SU(2) electrons at fillings 1/3, 4/5 and 4/3 of graphene's N = 1 Landau level, with Rytova–Keldysh screening

Electrons with two degenerate flavours on the infinite plane are confined to graphene's N = 1 Landau level, with ν particles per flux quantum. Lengths are in magnetic lengths ℓ, and energies in e²/ℓ. The sheet is polarizable, with screening length 1.5. The pair potential is v(r) = ∫₀^∞ exp(−z) dz/√(r² + 2.25z²), with transform v̂(k) = 2π/(k(1 + 1.5k)). The level's form factor is F = 1 − (1/4)x, with x = k². We bound ε, the least interaction energy per particle less the uniform mean field, over all flavour states, in this projected model.

Bounds are rounded outwards: lower ones and their terms down, and upper ones (the trial states' energies) up. Gaps and percentages come from the printed numbers.

The guiding centres Rⱼ have a structure factor s = ⟨|Σⱼ exp(ik·Rⱼ)|²⟩/N ≥ 0, averaged over angles and without the mean density's peak. Write x = k² and [f] = ∫s f exp(−x/2) dx. A particle has on average aₘ = 2ν − 2(−1)ᵐ + [Lₘ] ≥ 0 partners of relative angular momentum m, with Laguerre's Lₘ(x). Swapping a pair's flavours gives −(−1)ᵐ, so the SU(2) generators' structure factor, also nonnegative, has moments [Lₘ]′ = 3 − (3/2)aₘ for even m and −3 + (1/2)aₘ for odd m. Pairs of holes can't be negative in number either, so aₘ ≥ 12 − 12/ν for odd m and 4 − 4/ν for even m. With U = (1 − (1/4)x)² v̂/(4π), ε = ε₀ + [U]/2, where ε₀ = −½∫U exp(−x/2) dx = −0.26149, rounded down. Since s ≥ 0, any W ≤ U has [W] ≤ [U], and any Y ≥ 0 has [Y] ≥ 0. A certificate is a W whose moment the constraints bound from below. Interval arithmetic proves each inequality for all x > 0.

ν = 1/3.
W = 0.06935L₀ + 0.0309L₁ + 0.0122L₂ + 0.0024L₃ = 0.11485 − (1/16)x + 0.0194x²/2 − 0.0024x³/6 ≤ U
Y = 0.0001L₀ ≥ 0

x | 0.5 | 1 | 2.5 | 4 | 7 | 9.5 | 15
U | 0.2627 | 0.1125 | 0.0132 | 0 | 0.0214 | 0.0545 | 0.1434
W | 0.0860 | 0.0617 | 0.0130 | −0.0056 | 0.0155 | 0.0536 | 0.0099
Y | 0.0001 | 0.0001 | 0.0001 | 0.0001 | 0.0001 | 0.0001 | 0.0001

So [W] − [Y]′ = 0.0962 − 0.2297ν + 0.0695a₀ + 0.0309a₁ + 0.0122a₂ + 0.0024a₃, and ε ≥ −0.26149 + 0.00981 = −0.25168.

ν = 4/5. No short certificate was found that gains much.

ν = 4/3. No short certificate was found that gains much.

Upper bounds come from Hartree–Fock states with full flavours and one partly filled. Uniform occupation f of a flavour gives its particles fε₀.

State | ν = 1/3 | ν = 4/5 | ν = 4/3
uniform occupation | −0.0871 | −0.2091 | −0.2179
stripes | −0.2092 (period 4.6) | −0.2423 (period 5.3) | −0.2484 (period 4.6)
triangular Wigner crystal | −0.2273 | −0.2493 (of holes) | −0.2529
triangular crystal of 2-particle bubbles | −0.2099 | −0.2376 (of holes) | −0.2486
triangular crystal of 3-particle bubbles | −0.1848 | – | −0.2423

Optimized lower bounds follow, first from the pair constraints up to a given m, and last with one group of them left out.

Constraints | ν = 1/3 | ν = 4/5 | ν = 4/3 | Time
s ≥ 0 alone | −0.2615 | −0.2615 | −0.2615 | –
m ≤ 1 | −0.2582 | −0.2615 | −0.2615 | 0.05 s
m ≤ 3 | −0.2514 | −0.2615 | −0.2615 | 0.06 s
m ≤ 5 | −0.2514 | −0.2615 | −0.2615 | 0.06 s
m ≤ 7 | −0.2514 | −0.2615 | −0.2615 | 0.06 s
m ≤ 11 | −0.2512 | −0.2615 | −0.2615 | 0.1 s
m ≤ 15 | −0.2512 | −0.2615 | −0.2615 | 0.2 s
m ≤ 19 | −0.2512 | −0.2615 | −0.2615 | 0.2 s
m ≤ 19 without aₘ ≥ 0 | −0.2615 | −0.2615 | −0.2615 | –
m ≤ 19 without the flavour channel | −0.2512 | −0.2615 | −0.2615 | –
m ≤ 19 without hole pairs | – | – | −0.2615 | –

With gaps relative to the best trial energy:
At ν = 1/3, −0.2512 ≤ ε ≤ −0.2273 (11%); at maximal polarization, the pair constraints of the one partly filled flavour give ε ≥ −0.2505.
At ν = 4/5, −0.2615 ≤ ε ≤ −0.2493 (4.9%); at maximal polarization, the pair constraints of the one partly filled flavour give ε ≥ −0.2524.
At ν = 4/3, −0.2615 ≤ ε ≤ −0.2529 (3.4%); at maximal polarization, the pair constraints of the one partly filled flavour give ε ≥ −0.2588.

The first amplitudes at the relaxations' optima are uncertified, and 0 means under 0.0005. They're left out for ν = 4/5 and ν = 4/3.

m | 0 | 1 | 2 | 3 | 4 | 5 | 6 | 7
pseudopotential Vₘ | 0.459 | 0.361 | 0.299 | 0.255 | 0.226 | 0.206 | 0.190 | 0.178
ν = 1/3: aₘ with pair constraints | 0 | 0 | 0 | 0 | 0.49 | 5.36 | 0.12 | 0
in the best trial state | 0 | 0.28 | 0 | 1.40 | 0 | 2.08 | 0 | 1.52